Borromean windows of ABCD and its parts, in barrier-ringed wells

Particles move in the three-dimensional continuum at zero total momentum, with H = Σkᵢpᵢ² + gΣxᵢⱼ v(rᵢⱼ), p = −i∇ and v(r) = −exp(−r²) + 0.3 exp(−(r/1.5)²). Here k = ħ²/2m is 1/5 for A, 1/10 for B, 1 for C and 1/3 for D, and x is 1 for AB, 4 for AC, 1.2 for AD, 2.9 for BC, 0.72 for BD and 0 for CD. For ABC, ABD, ACD, BCD and ABCD, numbered as written, bound the critical g above which H has negative spectrum. Which can be bound while none of their parts is?

Bounds are rounded outwards (lower ones down, upper ones up), which can only narrow a proved window. The table's ratios come from the printed bounds, and are also rounded outwards.

Counting nodes at zero energy shows that p² + gv first binds at g₀ ∈ [6.4118, 6.4119]. So a pair binds at g₀(kᵢ + kⱼ)/x, which is in [1.923, 1.924] for AB, [1.923, 1.924] for AC, [2.849, 2.850] for AD, [2.432, 2.433] for BC and [3.858, 3.860] for BD.
If the kinetic energy T is at least Σaᵢⱼpᵢⱼ², with each pᵢⱼ conjugate to rᵢⱼ, then H ≥ 0 for g ≤ g₀ min(a/x). The naive shares (kᵢ + kⱼ)/(number of bodies − 1) drop each pair's overall motion, and Hall and Post's (kᵢ + kⱼ)(mᵢ + mⱼ)/Σm do not. Better still, take a simplex with squared edges Dᵢⱼ, put (Dⱼₗ − Dᵢₗ)/2Dᵢⱼ of each spectator's pₗ into pᵢⱼ, match T whenever pᵢ = −pⱼ and the rest vanish, and tune D until a is nearly proportional to x. Shares and their equations are exact rationals, used unrounded, and decimals of a/x are rounded down. In the other direction, a trial state has negative energy above g = ⟨T⟩/⟨−Σxv⟩.

ABC. For AB, AC and BC, the naive a/x = (3/20, 3/20, 0.1896) gives 0.961, and Hall and Post's (9/32, 0.1125, 0.2607) gives only 0.721. Edges D₁₂ = 29, D₁₃ = 56 and D₂₃ = 56 give p₁₂ = (p₁ − p₂)/2, p₁₃ = (p₁ − p₃)/2 + (27/112)p₂ and p₂₃ = (p₂ − p₃)/2 + (27/112)p₁. Matching needs
a₁₂ + 0.0670 a₁₃ + 0.0670 a₂₃ ≈ 0.3
(1/4) a₁₂ + a₁₃ + 0.5492 a₂₃ ≈ 1.2
(1/4) a₁₂ + 0.5492 a₁₃ + a₂₃ ≈ 1.1
so T ≈ 0.2049 p₁₂² + 0.8202 p₁₃² + 0.5983 p₂₃². Now a/x ≥ (0.2048, 0.2050, 0.2063), and nothing binds up to 1.313.

ABD. For AB, AD and BD, the naive a/x = (3/20, 2/9, 0.3009) gives 0.961, and Hall and Post's (1/4, 0.1975, 0.4346) gives 1.266. Edges D₁₂ = 35, D₁₃ = 79 and D₂₃ = 75 give p₁₂ = (p₁ − p₂)/2 − (2/35)p₃, p₁₃ = (p₁ − p₃)/2 + (20/79)p₂ and p₂₃ = (p₂ − p₃)/2 + (22/75)p₁. Matching needs
a₁₂ + 0.0609 a₁₃ + 0.0427 a₂₃ ≈ 0.3
0.3104 a₁₂ + a₁₃ + 0.6294 a₂₃ ≈ 0.5333
0.1961 a₁₂ + 0.5673 a₁₃ + a₂₃ ≈ 0.4333
so T ≈ 0.2718 p₁₂² + 0.3263 p₁₃² + 0.1950 p₂₃². Now a/x ≥ (0.2717, 0.2718, 0.2707), and nothing binds up to 1.735.

ACD. For AC and AD, the naive a/x = (3/20, 2/9) gives 0.961, and Hall and Post's (1/5, 0.3950) gives 1.282. Better, D's motion relative to AC has the kinetic coefficient 1/2, which its own pairs can share, and that holds them unbound up to g₀ × (1/2)/1.2 ≥ 2.671. So AC's bound, 1.923, applies to ACD too.

BCD. For BC and BD, the naive a/x = (0.1896, 0.3009) gives 1.215, and Hall and Post's (0.2980, 0.5588) gives 1.910. Better, D's motion relative to BC has the kinetic coefficient 14/33, which its own pairs can share, and that holds them unbound up to g₀ × (14/33)/0.72 ≥ 3.777. So BC's bound, 2.432, applies to BCD too.

ABCD. For AB, AC, AD, BC and BD, the naive a/x = (1/10, 1/10, 4/27, 0.1264, 0.2006) gives 0.641, and Hall and Post's (9/38, 0.09473, 0.1871, 0.2196, 0.4117) gives only 0.607. Better, D's motion relative to ABC has the kinetic coefficient 19/48, which its own pairs can share, and that holds them unbound up to g₀ × (19/48)/1.92 ≥ 1.321. So ABC's bound, 1.313, applies to ABCD too.

Sums of correlated Gaussians (their number and time in brackets) give upper bounds. A cluster also has negative spectrum once any part of it does, which gives the better upper bound 1.924 for ABD (from AB), 1.924 for ACD (from AC) and 2.433 for BCD (from BC). The last column is the critical g relative to the g at which one of the cluster's pairs first binds, so it is at most 1.
cluster | critical g ≥ | ≤, small basis | ≤, large basis | ratio
ABC | 1.313 | 1.516 (8, 0.1 s) | 1.512 (32, 0.6 s) | [0.682, 0.787]
ABD | 1.735 | 1.994 (8, 0.08 s) | 1.926 (32, 0.5 s) | [0.901, 1.000]
ACD | 1.923 | 1.930 (8, 0.08 s) | 1.925 (32, 0.4 s) | [0.999, 1.000]
BCD | 2.432 | 2.440 (8, 0.09 s) | 2.434 (32, 0.4 s) | [0.999, 1.000]
ABCD | 1.313 | 1.517 (10, 0.2 s) | 1.512 (48, 2.6 s) | [0.682, 0.787]
ABC is bound with no bound part for 1.512 < g ≤ 1.923. For ABD no window below the pair's 1.923 is proved. ACD has exactly the critical g of AC, and so no window. BCD has exactly the critical g of BC, and so no window. ABCD has negative spectrum before any pair does, but ABC is only excluded up to 1.313, so which of them binds first is undecided.